A particle in a polyomino of 14 squares

· A B C · ·
· D E F G H
I J K L M ·
N · · · · ·

A to N are unit squares. Bound the lowest eigenvalue λ of the continuum −∇² in the lettered region, with ψ = 0 on its walls. How is the kinetic energy shared between the directions?

Bounds, including the ranges in percent, are rounded outwards (lower ones down, upper ones up). Gaps and those ranges come from the printed bounds.

Enlarging the region lowers λ, so the enclosing 6×4 box gives λ ≥ π²(1/36 + 1/16) ≥ 0.8910. Rounding it into a disc of the same area 14 also lowers it (Faber–Krahn), so λ ≥ 2.4048²π/14 ≥ 1.297. Along a wall-to-wall chord of length ℓ, the kinetic energy is at least π²/ℓ² per unit probability. Summed over the axis-parallel chords through a point, 1/ℓ² is 1/25 + 1/9 = 34/225 in D, E, F, J, K and L; 1/9 + 1/9 = 2/9 in A, B and C; 1/25 + 1/4 = 29/100 in G, I and M; 1/25 + 1 = 26/25 in H; 1/4 + 1 = 5/4 in N. So λ ≥ 34π²/225 ≥ 1.491.

The inscribed 3×3 rectangle ABCDEFJKL gives λ ≤ 2π²/9 ≤ 2.194. A better trial state mixes the normalized ground states of two rectangles, each extended by zero: u₁ on ABCDEFJKL (3×3, level 2.194) and u₂ on DEFGJKLM (4×2, level 3.085). Where they overlap, (∫uᵢuⱼ, ∫∇uᵢ·∇uⱼ) is (0.722, 1.24) for u₁u₂. These are rounded to the safe side, and ψ = 10u₁ + 3u₂ has ∫ψ² ≥ 152.32 and ∫|∇ψ|² ≤ 321.565, so λ ≤ 2.112.

Hersch's method gives each shared edge its own number p, and adds p∫ψ² over that edge to the energy on one side and −p∫ψ² on the other, which changes nothing in total. Each square then separates into intervals with these Robin coefficients at their ends (∞ at walls), and λ is at least the lowest square's level. The table gives each interval's two coefficients and its ground state, with rounded constants and coordinates measured within the square, and adds up the exact levels, each rounded down.

square | x ends: ground state | y ends: ground state | level ≥
A | (∞, −0.71): sin(0.906x) | (−0.62, ∞): sin(1.03(1−y)) | 0.821 + 1.057 = 1.878
B | (0.71, 0.26): cos(0.927x − 0.65) | (−0.64, ∞): sin(1.00(1−y)) | 0.859 + 1.005 = 1.864
C | (−0.26, ∞): sin(1.39(1−x)) | (−1.02, ∞): sinh(0.245(1−y)) | 1.918 − 0.061 = 1.857
D | (∞, −0.64): sin(1.00x) | (0.33, 0.62): cos(0.929y − 0.34) | 1.005 + 0.863 = 1.868
E | (0.64, 0.22): cos(0.877x − 0.63) | (0.57, 0.64): cos(1.05y − 0.50) | 0.768 + 1.096 = 1.864
F | (−0.22, 1.34): sin(0.771(1−x) + 0.52) | (0.46, 1.02): cos(1.12y − 0.39) | 0.594 + 1.265 = 1.859
G | (−1.34, 2.85): sinh(1.26(1−x) + 0.47) | (0.55, ∞): sin(1.86(1−y)) | −1.585 + 3.454 = 1.869
H | (−2.85, ∞): sinh(2.83(1−x)) | (∞, ∞): sin(πy) | −8.011 + 9.869 = 1.858
I | (∞, −2.08): sinh(2.01x) | (2.85, ∞): sin(2.43(1−y)) | −4.025 + 5.927 = 1.902
J | (2.08, −0.62): sin(0.338x + 0.16) | (∞, −0.33): sin(1.33y) | 0.114 + 1.761 = 1.875
K | (0.62, 0.15): cos(0.825x − 0.64) | (∞, −0.57): sin(1.09y) | 0.680 + 1.184 = 1.864
L | (−0.15, 0.78): cos(0.649x + 0.23) | (∞, −0.46): sin(1.21y) | 0.421 + 1.455 = 1.876
M | (−0.78, ∞): sin(0.795(1−x)) | (∞, −0.55): sin(1.11y) | 0.631 + 1.234 = 1.865
N | (∞, ∞): sin(πx) | (∞, −2.85): sinh(2.83y) | 9.869 − 8.011 = 1.858

Hence λ ≥ 1.857, set by C. Subdividing tightens this. Each row below uses the optimal p on its grid for the lower bound, and Rayleigh–Ritz with piecewise biquadratic functions for the upper one. Graded parts grow as 1:3:5:… from both ends.

parts per side | numbers p | functions | lower | upper | gap/upper | time
1 | 18 | 37 | 1.865 | 1.941 | 3.9% | 7 ms
2 equal | 92 | 185 | 1.893 | 1.931 | 2.0% | 20 ms
4 equal | 408 | 817 | 1.910 | 1.928 | 0.93% | 40 ms
8 equal | 1712 | 3425 | 1.9189 | 1.9265 | 0.39% | 0.1 s
8 graded | 1712 | 3425 | 1.9219 | 1.9259 | 0.21% | 0.2 s
16 graded | 7008 | 14017 | 1.9246 | 1.9258 | 0.062% | 0.9 s

The certificate's 1.857 closes 84% of the gap between the chords' 1.491 and the upper bound 1.9258.

Let T be the ground state's kinetic energy along the x axis. Multiplying that term by t is the same as dividing lengths along the axis by √t, and the new level is at most 1.9258 + (t − 1)T.

t | lower | upper | hence
0.25 | 1.3330 | 1.3336 | T ≤ 0.791
0.64 | 1.6532 | 1.6545 | T ≤ 0.758
0.81 | 1.7832 | 1.7849 | T ≤ 0.751
1.21 | 2.0744 | 2.0768 | T ≥ 0.707
1.44 | 2.2343 | 2.2371 | T ≥ 0.701
4 | 3.7977 | 3.8047 | T ≥ 0.623

With 1.9246 ≤ λ ≤ 1.9258, T is 36% to 40% of λ along x (the best trial state has 37.9%).